A particle in a polyomino of 19 squares

· A B C · ·
D E F G H I
J K L M N O
· P Q R S ·

A to S are unit squares. Bound the lowest eigenvalue λ of the continuum −∇² in the lettered region, with ψ = 0 on its walls. How is the kinetic energy shared between the directions?

Bounds, including the ranges in percent, are rounded outwards (lower ones down, upper ones up). Gaps and those ranges come from the printed bounds.

Enlarging the region lowers λ, so the enclosing 6×4 box gives λ ≥ π²(1/36 + 1/16) ≥ 0.8910. Rounding it into a disc of the same area 19 also lowers it (Faber–Krahn), so λ ≥ 2.4048²π/19 ≥ 0.9562. Along a wall-to-wall chord of length ℓ, the kinetic energy is at least π²/ℓ² per unit probability. Summed over the axis-parallel chords through a point, 1/ℓ² is 1/36 + 1/16 = 13/144 in E, F, G, K, L and M; 1/16 + 1/16 = 1/8 in P, Q and R; 1/36 + 1/9 = 5/36 in H and N; 1/16 + 1/9 = 25/144 in A, B, C and S; 1/36 + 1/4 = 5/18 in D, I, J and O. So λ ≥ 13π²/144 ≥ 0.8910.

The inscribed 3×4 rectangle ABCEFGKLMPQR gives λ ≤ 25π²/144 ≤ 1.714. A better trial state mixes the normalized ground states of three rectangles, each extended by zero: u₁ on ABCEFGKLMPQR (3×4, level 1.714), u₂ on EFGHKLMNPQRS (4×3, level 1.714) and u₃ on DEFGHIJKLMNO (6×2, level 2.742). Where they overlap, (∫uᵢuⱼ, ∫∇uᵢ·∇uⱼ) is (0.794, 0.980) for u₁u₂; (0.695, 0.621) for u₁u₃; (0.758, 1.04) for u₂u₃. These are rounded to the safe side, and ψ = 10u₁ + 7u₂ + 3u₃ has ∫ψ² ≥ 342.696 and ∫|∇ψ|² ≤ 498.204, so λ ≤ 1.454.

Hersch's method gives each shared edge its own number p, and adds p∫ψ² over that edge to the energy on one side and −p∫ψ² on the other, which changes nothing in total. Each square then separates into intervals with these Robin coefficients at their ends (∞ at walls), and λ is at least the lowest square's level. The table gives each interval's two coefficients and its ground state, with rounded constants and coordinates measured within the square, and adds up the exact levels, each rounded down.

square | x ends: ground state | y ends: ground state | level ≥
A | (∞, −0.39): sin(1.27x) | (−1.16, ∞): sinh(0.704(1−y)) | 1.622 − 0.496 = 1.126
B | (0.39, 0.23): cos(0.764x − 0.47) | (−0.81, ∞): sin(0.741(1−y)) | 0.584 + 0.548 = 1.132
C | (−0.23, ∞): sin(1.41(1−x)) | (−1.27, ∞): sinh(0.925(1−y)) | 1.985 − 0.856 = 1.129
D | (∞, −1.41): sinh(1.16x) | (0, ∞): cos(πy/2) | −1.336 + 2.467 = 1.131
E | (1.41, −0.4): sin(0.576x + 0.39) | (−0.02, 1.16): cos(0.893y + 0.022) | 0.331 + 0.796 = 1.127
F | (0.4, 0.18): cos(0.737x − 0.50) | (−0.04, 0.81): cos(0.763y + 0.052) | 0.543 + 0.582 = 1.125
G | (−0.18, 0.94): cos(0.684x + 0.26) | (−0.15, 1.27): sin(0.817(1−y) + 0.57) | 0.468 + 0.668 = 1.136
H | (−0.94, 1.08): sinh(0.915(1−x) + 1.2) | (−0.24, ∞): sin(1.40(1−y)) | −0.839 + 1.963 = 1.124
I | (−1.08, ∞): sinh(0.494(1−x)) | (−0.49, ∞): sin(1.18(1−y)) | −0.244 + 1.382 = 1.138
J | (∞, −1.41): sinh(1.16x) | (∞, 0): sin(πy/2) | −1.336 + 2.467 = 1.131
K | (1.41, −0.42): sin(0.546x + 0.37) | (1.12, 0.02): cos(0.910y − 0.89) | 0.297 + 0.828 = 1.125
L | (0.42, 0.1): cos(0.690x − 0.55) | (0.76, 0.04): cos(0.806y − 0.76) | 0.476 + 0.649 = 1.125
M | (−0.1, 0.58): cos(0.602x + 0.16) | (0.74, 0.15): cos(0.873y − 0.70) | 0.362 + 0.762 = 1.124
N | (−0.58, 1.65): sin(0.288(1−x) + 0.17) | (1.03, 0.24): cos(1.02y − 0.79) | 0.083 + 1.042 = 1.125
O | (−1.65, ∞): sinh(1.49(1−x)) | (∞, 0.49): sin(1.83y) | −2.223 + 3.356 = 1.133
P | (∞, −0.44): sin(1.23x) | (∞, −1.12): sinh(0.607y) | 1.503 − 0.369 = 1.134
Q | (0.44, 0.06): cos(0.670x − 0.58) | (∞, −0.76): sin(0.828y) | 0.449 + 0.686 = 1.135
R | (−0.06, 0.55): cos(0.626x + 0.096) | (∞, −0.74): sin(0.861y) | 0.391 + 0.740 = 1.131
S | (−0.55, ∞): sin(1.11(1−x)) | (∞, −1.03): sinh(0.301y) | 1.234 − 0.091 = 1.143

Hence λ ≥ 1.124, set by H and M. Subdividing tightens this. Each row below uses the optimal p on its grid for the lower bound, and Rayleigh–Ritz with piecewise biquadratic functions for the upper one. Graded parts grow as 1:3:5:… from both ends.

parts per side | numbers p | functions | lower | upper | gap/upper | time
1 | 28 | 57 | 1.128 | 1.193 | 5.4% | 8 ms
2 equal | 132 | 265 | 1.152 | 1.186 | 2.9% | 20 ms
4 equal | 568 | 1137 | 1.167 | 1.183 | 1.4% | 50 ms
8 equal | 2352 | 4705 | 1.1748 | 1.1817 | 0.58% | 0.2 s
8 graded | 2352 | 4705 | 1.1774 | 1.1811 | 0.31% | 0.2 s
16 graded | 9568 | 19137 | 1.1799 | 1.1810 | 0.093% | 0.9 s

The certificate's 1.124 closes 75% of the gap between Faber–Krahn's 0.9562 and the upper bound 1.1810.

Let T be the ground state's kinetic energy along the x axis. Multiplying that term by t is the same as dividing lengths along the axis by √t, and the new level is at most 1.1810 + (t − 1)T.

t | lower | upper | hence
0.25 | 0.80169 | 0.80228 | T ≤ 0.506
0.64 | 1.0124 | 1.0137 | T ≤ 0.469
0.81 | 1.0933 | 1.0949 | T ≤ 0.462
1.21 | 1.2700 | 1.2721 | T ≥ 0.423
1.44 | 1.3657 | 1.3680 | T ≥ 0.419
4 | 2.3072 | 2.3112 | T ≥ 0.375

With 1.1799 ≤ λ ≤ 1.1810, T is 35% to 40% of λ along x (the best trial state has 37.5%).